Which operators carry a lower bound: one C–O σ bond and one O–H σ bond of acrylic acid with its C3–O5–H9 angle at 100°

Acrylic acid (C₃H₄O₂, SMILES C=CC(=O)O, with its heavy atoms numbered from the left), with its C3–O5–H9 angle set to 100°. Bond lengths in Å: C3–O5 1.34; O5–H9 0.97. We keep 4 electrons in 4 atom-centred combinations of RHF/6-31G orbitals, and freeze the other 34. They are 1 = sp(O5→H9), 2 = s(H9), 3 = sp(C3→O5), 4 = sp(O5→C3).

Let a_p and b_p remove an up and a down electron from orbital p, and E_pq = a_p†a_q + b_p†b_q. Then H = Σ h_pq E_pq + ½ Σ (pq|rs) (E_pq E_rs − δ_qr E_ps) is defined by these rounded integrals, with h_pq = h_qp and (pq|rs) = (qp|rs) = (rs|pq). Any others are set to zero. That can drop small repulsion integrals, apart from their mean field, which we add to h. With that and the rounding, this H is only a model of the active space. Energies are in millihartree.
h11 = −2871, h22 = −1753, h33 = −1826, h44 = −2841, h12 = −455, h13 = −147, h14 = −275, h23 = −62, h24 = −129, h34 = −597
(11|11) = 1040, (11|22) = 541, (11|33) = 432, (11|44) = 829, (22|22) = 796, (22|33) = 314, (22|44) = 424, (33|33) = 802, (33|44) = 551, (44|44) = 1040
(12|12) = 19, (13|13) = 6, (14|14) = 78, (23|23) = 2, (24|24) = 6, (34|34) = 17
(11|12) = −5, (11|13) = 29, (11|14) = 36, (11|23) = −6, (11|24) = 21, (11|34) = −10, (22|12) = 44, (22|13) = 17, (22|14) = 28, (22|23) = −11, (22|24) = −4, (22|34) = 4, (33|13) = −10, (33|14) = 27, (33|23) = −20, (33|24) = 17, (33|34) = 37, (44|12) = −27, (44|13) = 14, (44|14) = 32, (44|23) = −8, (44|24) = 34, (44|34) = 15
(12|14) = 9, (12|24) = −2, (12|34) = 3, (13|14) = −2, (13|34) = −2, (14|24) = −5, (14|34) = 8

E₀ is the lowest energy of this finite-basis H for N↑ = 2 up and N↓ = 2 down electrons. Write u_p = a_p†a_p and d_p = b_p†b_p for the occupations. ⟨H⟩ is linear in the moments, the expectation values of normal-ordered products, which make up the reduced density matrices (RDMs). As H is real, we can take the state to be real, so that a product and its adjoint have the same moment. We also average every state over exchanging up and down, so that ⟨d1⟩ = ⟨u1⟩ and so on. Minimizing ⟨H⟩ over all values of the moments that meet a chosen set of necessary conditions is a semidefinite program, and gives a lower bound (the variational 2-RDM method, or bootstrap).

The N-representability conditions that we impose are:
- Sum rules: ⟨(N↑ − 2)X⟩ = ⟨(N↓ − 2)X⟩ = 0, where X is 1, a_p†a_q or b_p†b_q.
- Box bounds: a product of occupations has a moment between 0 and 1, and any other moment is within ±0.5.
- ⟨A†A⟩ ≥ 0 for each single operator A that is a product of one or two creators or annihilators.
- The square O†O has ⟨O†O⟩ ≥ 0 for every real combination O of the operators in a chosen basis, so that their moment matrix ⟨A†B⟩ is positive semidefinite. It has a block for each way of changing N↑ and N↓, up to exchanging them: a†a (with b†b and 1), a†b, aa, ba, a†a†, a†b†, a and a†. Complete blocks give the P (pair), Q (hole pair) and G (particle–hole) conditions.

This H is small enough to diagonalize, so we do that first. To make a trial state, we take the main kets of the exact lowest state, and optimize and round their amplitudes. This trial state, which we don't normalize, gives an upper bound. In its kets, pq creates the singlet pair a_p†b_q† + a_q†b_p†, and pp creates a_p†b_p†.
ψ = 200|11 44⟩ + 185|11 34⟩ + 168|12 44⟩ + 142|12 34⟩ + 124|11 33⟩ + 93|22 44⟩ + 84|12 33⟩ + 68|22 34⟩ + 36|22 33⟩ − 9|11 24⟩ − 5|11 22⟩ − 5|11 23⟩ + 5|14 23⟩ − 5|14 33⟩ − 5|33 44⟩ − 4|24 33⟩ − 2|13 22⟩
Its energy is U ≈ −8113.659, and its correlation energy, counted from the determinant of its most occupied natural orbitals, is 36. The orbitals hold 1.36, 0.64, 0.75 and 1.25 electrons. By the gap we mean U minus the lower bound, and by a gain or loss a rise or fall of the lower bound. We also use E₀ to judge our progress and decide when to stop.

We start with all 101 operators in the basis. The bound is then −8114.473, and the gap is 0.814. Adding the T1 and T2 conditions as well, ⟨O†O + OO†⟩ ≥ 0 for every cubic O, would leave 0.088. The question is which of our operators the bound needs, if we let the gap grow to a limit of about 3.2. Choices are made before rounding, and ties or very near ties are broken arbitrarily. Gains, losses and computed bounds follow from the rounded gaps, so a very small gain or loss shows as zero. Moments, matrix entries, weights and other diagnostics are each rounded from unrounded values, so they can disagree in the last digits, or show as zero when small. Numbers are computed in floating point unless they are called proved. Proved bounds are rounded outwards, and the windows between them come from the printed numbers, as do percentages. By the minimizer we mean the optimal moments, taken near their analytic centre if they aren't unique.

Leaving aside the smallest blocks:
block | operators | gap without it | gap with no other block
a†a | 33 | 46.0 | 8.16
a†b | 16 | 2.771 | 188.7
aa | 6 | 0.814 | 1226
ba | 16 | 1.386 | 1086
a†a† | 6 | 0.814 | 1226
a†b† | 16 | 2.138 | 465

The dual solution is a certificate: it writes ⟨H⟩ as the bound plus nonnegative terms, such as weighted squares. A term's slack is its value in ψ, so the slacks add up to the gap and show where the bound, or ψ, falls short. In a tight certificate, an operator's square can therefore have a large weight only if the operator nearly annihilates ψ. A certificate's split into squares isn't unique, so squares that we quote in different places can come from different splits.

These are some of the certificate's main squares:
weight | operator | slack
842 | d3 + 0.67 u3 + 0.44 d4 − 1.51 + … | 0.17
610 | u4 + 0.52 d4 + 0.39 u3 − 1.09 + … | 0.15
498 | u2 + 0.76 d2 + 0.69 a1†a2 − 0.94 + … | 0.12
392 | a4†b4 − 0.54 a4†b3 + 0.31 a3†b3 + 0.31 a3†b4 + … | 0.04
343 | u3 + 0.67 a4†a3 − 0.47 d4 − 0.34 a3†a4 + … | 0.06
253 | d4 − 0.69 b4†b3 + 0.37 b3†b4 − 0.48 + … | 0.04
138 | a3†b4† + 0.94 a2†b1† − 0.6 a1†b2† − 0.59 a4†b3† + … | 0.01
The operator a4†b4 + 0.8 a3†b4 puts an electron into the bonding combination of sp(O5→C3) and sp(C3→O5), φ4 + 0.8φ3 (where φ_p is orbital p), which already holds 0.99 up electrons. So its square averages to only 0.0032 in ψ, against 0.27 for a4†b4 alone.
The operator u3 − 0.8 a3†a4 takes an electron from the antibonding combination of sp(C3→O5) and sp(O5→C3), φ3 − 0.8φ4, which holds only 0.007 up electrons. So its square averages to only 0.011 in ψ, against 0.37 for u3 alone.
The operator d4 − 1.3 b4†b3 takes an electron from the antibonding combination of sp(O5→C3) and sp(C3→O5), φ4 − 1.3φ3, which holds only 0.007 down electrons. So its square averages to only 0.017 in ψ, against 0.63 for d4 alone.

We first remove the whole of blocks a†a†, a and a†, which leaves a gap of 0.814. We then try removing each operator in turn, and drop u1, d1, a1†b4, a2†b3, a3†b1, a4a1, a3a2, b2a1, b4a3, a2†b3†, a2†b4†, a3†b1† and a3†b2†, which add little. That leaves a gap of 0.827. From here we remove one operator at a time. Removing an operator is like adding an infinite ε to its diagonal entry in the moment matrix. As ε grows, the bound falls at the rate Z, the operator's diagonal entry in the certificate's Gram matrix. But Z shrinks as other operators take over, at first over the range r = −Z/(dZ/dε). So Zr is a rough guide to the loss. It is usually too low, and far too low if the others can't take over fully. One extra solve gives Z and r for every operator, from the interior-point solver's Hessian on the central path at a barrier weight of gap/200. The first time, we try every removal by solving again. After that we try the four with the least Zr, five at random, and those that lost least when last tried. We take the one that loses least, and the tables show it with a random sample of the others that we tried.

Next we remove these, with the gap after each: a4†b1 → 0.834; b1a3 → 0.841; b1a4 → 0.847.

With 71 operators left, the gap is 0.847. We try 9 removals, and show 7.
operator | Z | r | Zr | loss
d4 | 617 | 0.000017 | 0.010 | 0.140
a2a1 | 373 | 0.00061 | 0.23 | 0.481
a3a1 | 3.1 | 0.0044 | 0.014 | 0.014
b4a1 | 4.2 | 0.0047 | 0.020 | 0.025
b2a2 | 106 | 0.00035 | 0.037 | 0.161
b2a4 | 1.3 | 0.0049 | 0.006 | 0.007
a2†b2† | 13 | 0.0019 | 0.025 | 0.146
We remove b2a4, which takes a pair from s(H9) and sp(O5→C3).

Next we remove these, with the gap after each: a3a1 → 0.868; a2†b4 → 0.884; a4†b2 → 0.893; b4a1 → 0.909; b4a2 → 0.918; b3a2 → 0.952; a4†b2† → 0.977.

With 63 operators left, the gap is 0.977. We try 11 removals, and show 8.
operator | Z | r | Zr | loss
a1†a2 | 314 | 0.000035 | 0.011 | 0.121
a2†a1 | 48 | 0.00023 | 0.011 | 0.034
u4 | 746 | 0.000014 | 0.010 | 0.140
d4 | 746 | 0.000014 | 0.010 | 0.140
a1†b3 | 0.58 | 0.046 | 0.027 | 0.040
a2†b1 | 28 | 0.0016 | 0.045 | 0.213
a1†b1† | 139 | 0.0011 | 0.15 | 0.866
a1†b3† | 7.5 | 0.012 | 0.090 | 0.173
We remove a2†a1, which moves an electron from sp(O5→H9) to s(H9).

Next we remove these, with the gap after each: b3a1 → 1.041; a4†b1† → 1.065.

With 60 operators left, the gap is 1.065. We try 12 removals, and show 6.
operator | Z | r | Zr | loss
a1†a2 | 76 | 0.00052 | 0.040 | 0.252
u3 | 629 | 0.000036 | 0.023 | 0.941
a4†a3 | 301 | 0.000040 | 0.012 | 0.178
b2†b4 | 14 | 0.0010 | 0.014 | 0.037
d3 | 1227 | 0.000057 | 0.070 | 1.079
b4†b3 | 310 | 0.000042 | 0.013 | 0.238
We remove b2†b4, which moves an electron from sp(O5→C3) to s(H9).

Next we remove b2a3, which leaves a gap of 1.145.

With 58 operators left, the gap is 1.145. We try 11 removals, and show 8.
operator | Z | r | Zr | loss
a1†a2 | 71 | 0.00065 | 0.046 | 0.266
a3†a4 | 97 | 0.00013 | 0.013 | 0.088
a4†a3 | 321 | 0.000038 | 0.012 | 0.150
a1†b3 | 0.69 | 0.048 | 0.033 | 0.053
a3†b2 | 0.28 | 0.11 | 0.031 | 0.048
a4†b3 | 159 | 0.00058 | 0.092 | 0.621
b3a4 | 79 | 0.00082 | 0.065 | 0.204
a3†b4† | 84 | 0.00040 | 0.034 | 0.066
We remove a3†b2, which moves an electron from s(H9) to sp(C3→O5) and flips its spin.

With 57 operators left, the gap is 1.193. We try 12 removals, and show 8.
operator | Z | r | Zr | loss
a4†a1 | 81 | 0.00088 | 0.071 | 0.314
a4†a3 | 337 | 0.000037 | 0.012 | 0.142
b1†b3 | 40 | 0.00090 | 0.036 | 0.144
b3†b4 | 103 | 0.00012 | 0.012 | 0.113
b4†b2 | 46 | 0.00076 | 0.035 | 0.152
a1†b3 | 0.54 | 0.051 | 0.028 | 0.040
a4†b3 | 117 | 0.00056 | 0.066 | 0.587
a1†b2† | 156 | 0.00076 | 0.12 | 0.152
We remove a1†b3, which moves an electron from sp(C3→O5) to sp(O5→H9) and flips its spin.

With 56 operators left, the gap is 1.233. We try 11 removals, and show 8.
operator | Z | r | Zr | loss
a3†a4 | 102 | 0.00013 | 0.013 | 0.077
b1†b4 | 45 | 0.0027 | 0.12 | 0.367
b3†b4 | 104 | 0.00013 | 0.014 | 0.113
b4†b2 | 47 | 0.00073 | 0.034 | 0.160
b4†b3 | 346 | 0.000040 | 0.014 | 0.314
a3†b3 | 114 | 0.00068 | 0.078 | 0.286
a2†b1† | 58 | 0.00049 | 0.028 | 0.062
a3†b4† | 75 | 0.00036 | 0.027 | 0.061
We remove a3†b4†, which puts a pair into sp(C3→O5) and sp(O5→C3).
The new minimizer has ⟨a1†b2†b4a3⟩ = 0.0065 (0.0049 in ψ; coefficient 0 in ⟨H⟩) and ⟨a3†b4†b3a4⟩ = 0.2679 (0.2664 in ψ; coefficient 34 in ⟨H⟩, counting every term with this moment). For A = a3†b4†, B = a4†b3†, C = a1†b2† and D = a2†b1†,
⟨A†A⟩ = 1 − ⟨u3⟩ − ⟨u4⟩ + ⟨u3d4⟩ = 0.26818
⟨A†B⟩ = ⟨a3†b4†b3a4⟩ = 0.26793, ⟨B†B⟩ = 1 − ⟨u3⟩ − ⟨u4⟩ + ⟨u3d4⟩ = 0.26818
⟨A†C⟩ = ⟨a1†b2†b4a3⟩ = 0.00649, ⟨B†C⟩ = ⟨a1†b2†b3a4⟩ = 0.00591, ⟨C†C⟩ = 1 − ⟨u1⟩ − ⟨u2⟩ + ⟨u1d2⟩ = 0.25531
⟨A†D⟩ = ⟨a1†b2†b3a4⟩ = 0.00591, ⟨B†D⟩ = ⟨a1†b2†b4a3⟩ = 0.00649, ⟨C†D⟩ = ⟨a1†b2†b1a2⟩ = 0.25489, ⟨D†D⟩ = 1 − ⟨u1⟩ − ⟨u2⟩ + ⟨u1d2⟩ = 0.25531
So O = A − B − 0.9C + 0.9D has ⟨O†O⟩ = −0.00091, against 0.0012 in ψ.

With 55 operators left, the gap is 1.294. We try 11 removals, and show 8.
operator | Z | r | Zr | loss
a3†a4 | 109 | 0.00012 | 0.013 | 0.051
d2 | 1146 | 0.0027 | 3.1 | 2.57
b3†b1 | 18 | 0.0010 | 0.018 | 0.046
b4†b3 | 365 | 0.000039 | 0.014 | 0.291
b2a2 | 52 | 0.00052 | 0.027 | 0.161
b3a4 | 55 | 0.00074 | 0.041 | 0.127
a1†b4† | 9.2 | 0.0039 | 0.036 | 0.072
a2†b1† | 74 | 0.0012 | 0.089 | 0.194
We remove b3†b1, which moves an electron from sp(O5→H9) to sp(C3→O5).

Next we remove b1a1, which leaves a gap of 1.370.

With 53 operators left, the gap is 1.370. We try 9 removals, and show 6.
operator | Z | r | Zr | loss
a3†a1 | 46 | 0.0075 | 0.35 | 0.830
a3†a4 | 113 | 0.00012 | 0.014 | 0.050
b2†b3 | 40 | 0.0021 | 0.084 | 0.468
b3†b4 | 118 | 0.00013 | 0.015 | 0.252
a4†b3 | 79 | 0.0013 | 0.10 | 0.757
b4a4 | 7.7 | 0.0020 | 0.015 | 0.014
We remove b4a4, which takes a pair from sp(O5→C3).
The new minimizer has ⟨a3†b3†b4a4⟩ = 0.19219 (0.1932 in ψ; coefficient 34 in ⟨H⟩), ⟨u3d3⟩ = 0.10534 (0.1058 in ψ), ⟨a2†b2†b3a3⟩ = −0.00602 (−0.0037 in ψ; coefficient 4 in ⟨H⟩), ⟨u2d2⟩ = 0.065, ⟨u3d4⟩ = 0.268191, ⟨u4d4⟩ = 0.35812, ⟨d3a3†a4⟩ = 0.167491, ⟨d4a3†a4⟩ = 0.30895, ⟨a2†b2†b4a3⟩ = −0.00187 and ⟨a2†b2†b4a4⟩ = −0.0064. For O = b3a4 − 0.85 b3a3 − 0.4 b4a4 − 0.09 b2a2,
⟨O†O⟩ = ⟨u3d4⟩ + 0.7225⟨u3d3⟩ + 0.16⟨u4d4⟩ + 0.0081⟨u2d2⟩ − 1.7⟨d3a3†a4⟩ − 0.8⟨d4a3†a4⟩ − 0.18⟨a2†b2†b4a3⟩ + 0.68⟨a3†b3†b4a4⟩ + 0.153⟨a2†b2†b3a3⟩ + 0.072⟨a2†b2†b4a4⟩ = 0.402125 (diagonal) − 0.402251 (cross terms) = −0.000126, against 0.00059 in ψ.

With 52 operators left, the gap is 1.384. We try 15 removals, and show 7.
operator | Z | r | Zr | loss
a3†a2 | 61 | 0.0019 | 0.12 | 0.262
a3†a4 | 116 | 0.00012 | 0.014 | 0.053
a4†a2 | 93 | 0.0023 | 0.21 | 0.282
a4†a3 | 359 | 0.000044 | 0.016 | 0.131
b1†b2 | 548 | 0.0019 | 1.0 | 0.660
b3†b4 | 121 | 0.00013 | 0.016 | 0.298
a1†b4† | 7.7 | 0.0044 | 0.034 | 0.064
We remove a3†a4, which moves an electron from sp(O5→C3) to sp(C3→O5). That makes d4 matter more: its loss rises from 0.474 to 0.944.

Next we remove these, with the gap after each: a1†b4† → 1.524; a1†b3† → 1.582; a2†b2 → 1.712; a3†b3 → 1.818; a4a2 → 1.947.

With 46 operators left, the gap is 1.947. We try 10 removals, and show 8.
operator | Z | r | Zr | loss
a2†a3 | 52 | 0.00091 | 0.047 | 0.129
a2†a4 | 43 | 0.0068 | 0.29 | 3.24
b1†b4 | 58 | 0.0024 | 0.14 | 0.758
b4†b1 | 31 | 0.0062 | 0.19 | 0.651
b4†b2 | 19 | 0.0014 | 0.027 | 6.18
b3a4 | 13 | 0.0034 | 0.044 | 0.173
a1†b1† | 119 | 0.0011 | 0.13 | 0.582
a2†b1† | 64 | 0.00037 | 0.024 | 0.135
We remove a2†a3, which moves an electron from sp(C3→O5) to s(H9).

With 45 operators left, the gap is 2.076. We try 9 removals, and show 7.
operator | Z | r | Zr | loss
a3†a2 | 66 | 0.0027 | 0.18 | 2.30
b2†b1 | 126 | 0.019 | 2.4 | 4.01
d4 | 851 | 0.00027 | 0.23 | 1.32
a2†b1 | 32 | 0.0033 | 0.11 | 0.404
b1a2 | 11 | 0.0028 | 0.031 | 0.135
b3a4 | 10 | 0.0030 | 0.030 | 0.139
a2†b1† | 78 | 0.00035 | 0.027 | 0.124
We remove a2†b1†, which puts a pair into sp(O5→H9) and s(H9).
The new minimizer has ⟨a1†b2†b4a3⟩ = 0.011 (0.005 in ψ; coefficient 0 in ⟨H⟩) and ⟨u4d4⟩ = 0.3580 (0.3602 in ψ). For A = a4†b4†, B = a2†b1†, C = a4†b3† and D = a2†b2†,
⟨A†A⟩ = 1 − 2⟨u4⟩ + ⟨u4d4⟩ = 0.1043
⟨A†B⟩ = ⟨a1†b2†b4a4⟩ = 0.00241, ⟨B†B⟩ = 1 − ⟨u1⟩ − ⟨u2⟩ + ⟨u1d2⟩ = 0.2555
⟨A†C⟩ = −⟨a3†a4⟩ + ⟨d4a3†a4⟩ = −0.1669, ⟨B†C⟩ = ⟨a1†b2†b4a3⟩ = 0.0114, ⟨C†C⟩ = 1 − ⟨u3⟩ − ⟨u4⟩ + ⟨u3d4⟩ = 0.2688
⟨A†D⟩ = ⟨a2†b2†b4a4⟩ = −0.0078, ⟨B†D⟩ = −⟨a1†a2⟩ + ⟨d2a1†a2⟩ = −0.3278, ⟨C†D⟩ = ⟨a2†b2†b4a3⟩ = −0.0028, ⟨D†D⟩ = 1 − 2⟨u2⟩ + ⟨u2d2⟩ = 0.4235
So O = A − 0.75B + 0.65C − 0.56D has ⟨O†O⟩ = −0.0019, against 0.0010 in ψ.

Next we remove these, with the gap after each: b1a2 → 2.255; b2a2 → 2.269; b3a3 → 2.269; b3a4 → 2.269.

With 40 operators left, the gap is 2.269. We try 11 removals, and show 8.
operator | Z | r | Zr | loss
a3†a2 | 56 | 0.0014 | 0.078 | 2.87
d2 | 1187 | 0.0040 | 4.7 | 12.34
b3†b2 | 38 | 0.0012 | 0.046 | 2.32
b4†b2 | 21 | 0.0024 | 0.050 | 6.17
a2†b1 | 30 | 0.0034 | 0.10 | 0.359
a2a1 | 115 | 0.00079 | 0.091 | 0.087
a4a3 | 138 | 0.00064 | 0.088 | 0.087
a4†b3† | 165 | 0.0011 | 0.18 | 0.86
We remove a2a1, which takes a pair from sp(O5→H9) and s(H9).
The new minimizer has ⟨a1†a2†a4a3⟩ = 0.00099 (0.0001 in ψ; coefficient 0 in ⟨H⟩), ⟨u1u2⟩ = 0.0004 and ⟨u3u4⟩ = 0.0004. For O = a2a1 − a4a3,
⟨O†O⟩ = ⟨u1u2⟩ + ⟨u3u4⟩ − 2⟨a1†a2†a4a3⟩ = 0.00040 + 0.00040 − 0.00198 = −0.00118, against 0.00063 in ψ.

Next we remove a4a3, which leaves a gap of 2.356.

With 38 operators left, the gap is 2.356. We try 12 removals, and show 9.
operator | Z | r | Zr | loss
a3†a2 | 60 | 0.0011 | 0.066 | 2.80
u3 | 948 | 0.00082 | 0.78 | 17.93
a4†a3 | 75 | 0.0014 | 0.11 | 26.52
b3†b2 | 49 | 0.0012 | 0.059 | 2.38
b4†b1 | 29 | 0.0079 | 0.23 | 1.25
b4†b2 | 27 | 0.0020 | 0.054 | 6.17
a1†b1 | 105 | 0.0010 | 0.11 | 0.425
a3†b4 | 49 | 0.0034 | 0.17 | 0.541
a1†b1† | 195 | 0.0019 | 0.37 | 1.37
We remove a1†b1, which flips the spin in sp(O5→H9).
The new minimizer has ⟨a1†b3†b2a4⟩ = 0.012 (0.004 in ψ; coefficient 0 in ⟨H⟩) and ⟨a1†b4†b2a4⟩ = 0.007 (0.002 in ψ; coefficient −20 in ⟨H⟩). For A = a1†b1, B = a4†b4, C = a3†b4 and D = a2†b1,
⟨A†A⟩ = ⟨u1⟩ − ⟨u1d1⟩ = 0.2551
⟨A†B⟩ = −⟨a1†b4†b1a4⟩ = 0.0117, ⟨B†B⟩ = ⟨u4⟩ − ⟨u4d4⟩ = 0.2689
⟨A†C⟩ = −⟨a1†b3†b1a4⟩ = −0.0044, ⟨B†C⟩ = −⟨d4a3†a4⟩ = −0.3092, ⟨C†C⟩ = ⟨u4⟩ − ⟨u3d4⟩ = 0.3577
⟨A†D⟩ = −⟨d1a1†a2⟩ = −0.3280, ⟨B†D⟩ = −⟨a1†b4†b2a4⟩ = −0.0065, ⟨C†D⟩ = −⟨a1†b3†b2a4⟩ = −0.0117, ⟨D†D⟩ = ⟨u1⟩ − ⟨u1d2⟩ = 0.4241
So O = A + B + 0.9C + 0.8D has ⟨O†O⟩ = −0.0080, against 0.0028 in ψ.

With 37 operators left, the gap is 2.781. We try 9 removals, and show 6.
operator | Z | r | Zr | loss
a3†a1 | 95 | 0.018 | 1.7 | 5.93
b2†b3 | 68 | 0.0064 | 0.44 | 1.21
b4†b2 | 30 | 0.0022 | 0.066 | 6.26
a2†b1 | 3.3 | 0.012 | 0.040 | 0.070
a3†b4 | 62 | 0.0041 | 0.25 | 0.33
a4†b4 | 303 | 0.0019 | 0.58 | 0.64
We remove a2†b1, which moves an electron from sp(O5→H9) to s(H9) and flips its spin.
The new minimizer has ⟨a1†b4†b2a4⟩ = 0.011 (0.002 in ψ; coefficient −20 in ⟨H⟩). For A = a1†b2, B = a4†b4, C = a3†b4 and D = a2†b1,
⟨A†A⟩ = ⟨u2⟩ − ⟨u1d2⟩ = 0.0650
⟨A†B⟩ = −⟨a1†b4†b2a4⟩ = −0.0112, ⟨B†B⟩ = ⟨u4⟩ − ⟨u4d4⟩ = 0.2692
⟨A†C⟩ = −⟨a1†b4†b2a3⟩ = 0.0181, ⟨B†C⟩ = −⟨d4a3†a4⟩ = −0.3092, ⟨C†C⟩ = ⟨u4⟩ − ⟨u3d4⟩ = 0.3573
⟨A†D⟩ = −⟨a1†b1†b2a2⟩ = −0.1643, ⟨B†D⟩ = −⟨a1†b4†b2a4⟩ = −0.0112, ⟨C†D⟩ = −⟨a1†b3†b2a4⟩ = −0.0140, ⟨D†D⟩ = ⟨u1⟩ − ⟨u1d2⟩ = 0.424
So O = A + 0.9B + 0.7C + 0.4D has ⟨O†O⟩ = −0.0058, against 0.0035 in ψ.

With 36 operators left, the gap is 2.851. We try 14 removals, and show 5.
operator | Z | r | Zr | loss
b1†b4 | 55 | 0.0034 | 0.19 | 3.28
b3†b2 | 53 | 0.00095 | 0.050 | 2.17
b4†b2 | 36 | 0.0019 | 0.068 | 6.57
a3†b4 | 42 | 0.0042 | 0.18 | 0.27
a4†b4† | 56 | 0.0019 | 0.11 | 0.90
We remove a3†b4, which moves an electron from sp(O5→C3) to sp(C3→O5) and flips its spin.
The new minimizer has ⟨a1†b4†b2a3⟩ = −0.020 (−0.004 in ψ; coefficient 0 in ⟨H⟩) and ⟨a1†b3†b2a4⟩ = 0.016 (0.004 in ψ; coefficient 0 in ⟨H⟩). For A = a4†b4, B = a3†b4, C = a4†b3 and D = a1†b2,
⟨A†A⟩ = ⟨u4⟩ − ⟨u4d4⟩ = 0.2690
⟨A†B⟩ = −⟨d4a3†a4⟩ = −0.3099, ⟨B†B⟩ = ⟨u4⟩ − ⟨u3d4⟩ = 0.3573
⟨A†C⟩ = ⟨a3†a4⟩ − ⟨d4a3†a4⟩ = 0.1661, ⟨B†C⟩ = −⟨a3†b3†b4a4⟩ = −0.1895, ⟨C†C⟩ = ⟨u3⟩ − ⟨u3d4⟩ = 0.1046
⟨A†D⟩ = −⟨a1†b4†b2a4⟩ = −0.0084, ⟨B†D⟩ = −⟨a1†b4†b2a3⟩ = 0.0200, ⟨C†D⟩ = −⟨a1†b3†b2a4⟩ = −0.0165, ⟨D†D⟩ = ⟨u2⟩ − ⟨u1d2⟩ = 0.065
So O = A + 0.6B − 0.6C − 0.2D has ⟨O†O⟩ = −0.0023, against 0.0038 in ψ.

Every removal that we try now would take the gap past our limit, so we stop. A check of all the removals shows that the cheapest, of a1†b2, would raise it to 3.88. We end with these 35 operators, for which the bound is −8116.78 and the gap is 3.12:
Block a†a: all but u1, a2†a1, a2†a3, a3†a4, d1, b2†b4 and b3†b1
Block a†b: a1†b2, a4†b3, a4†b4
Block a†b†: a1†b1†, a1†b2†, a2†b2†, a3†b3†, a4†b3†, a4†b4†

Losses don't add. Two operators that can stand in for each other lose more together than the sum, and two that need each other lose less. We try a random 40 of the 483 pairs that share an orbital or a block. These are the three that lose most relative to the sum, the two that lose least, and one more at random:
A | B | without A | without B | without both
a2†a4 | a2†b2† | 4.20 | 1.77 | 12.15
a3†a1 | a4†a1 | 7.32 | 3.49 | 9.31
a3†a2 | u4 | 2.73 | 6.41 | 12.80
u3 | d3 | 21.19 | 6.58 | 189.8
b2†b3 | a1†b2 | 1.19 | 0.76 | 1.35
b3†b4 | a4†b4† | 8.27 | 1.47 | 32.1

The sum-of-squares certificate for the conditions that we chose, rounded to rational numbers and verified in exact arithmetic, proves E₀ ≥ −8116.78. These are some of its main squares:
weight | operator | slack
1295 | d2 + 0.71 b1†b2 + 0.45 d3 − 0.91 + … | 0.13
1152 | u3 + 0.87 u4 − 0.31 a4†a1 − 0.99 + … | 0.54
774 | d3 + 0.69 b4†b3 − 0.35 b3†b4 − 0.47 + … | 0.20
736 | d4 − 0.6 b4†b3 + 0.4 b3†b4 − 0.62 + … | 0.20
197 | a1†b1† + 0.88 a1†b2† + 0.39 a4†b4† + 0.34 a4†b3† + … | 0.13
155 | a4†b3† + 0.69 a3†b3† + 0.35 a4†b4† + 0.27 a1†b2† + … | 0.13
The operator d3 − 0.8 b3†b4 takes an electron from the antibonding combination of sp(C3→O5) and sp(O5→C3), φ3 − 0.8φ4, which holds only 0.007 down electrons. So its square averages to only 0.011 in ψ, against 0.37 for d3 alone.

With the trial state, we have proved −8116.78 ≤ E₀ ≤ −8113.65, a window of 3.13, or 8.7% of ψ's correlation energy. Our earlier diagonalization gave E₀ ≈ −8113.75, so the lower bound is off by 3.03 and the upper by 0.10.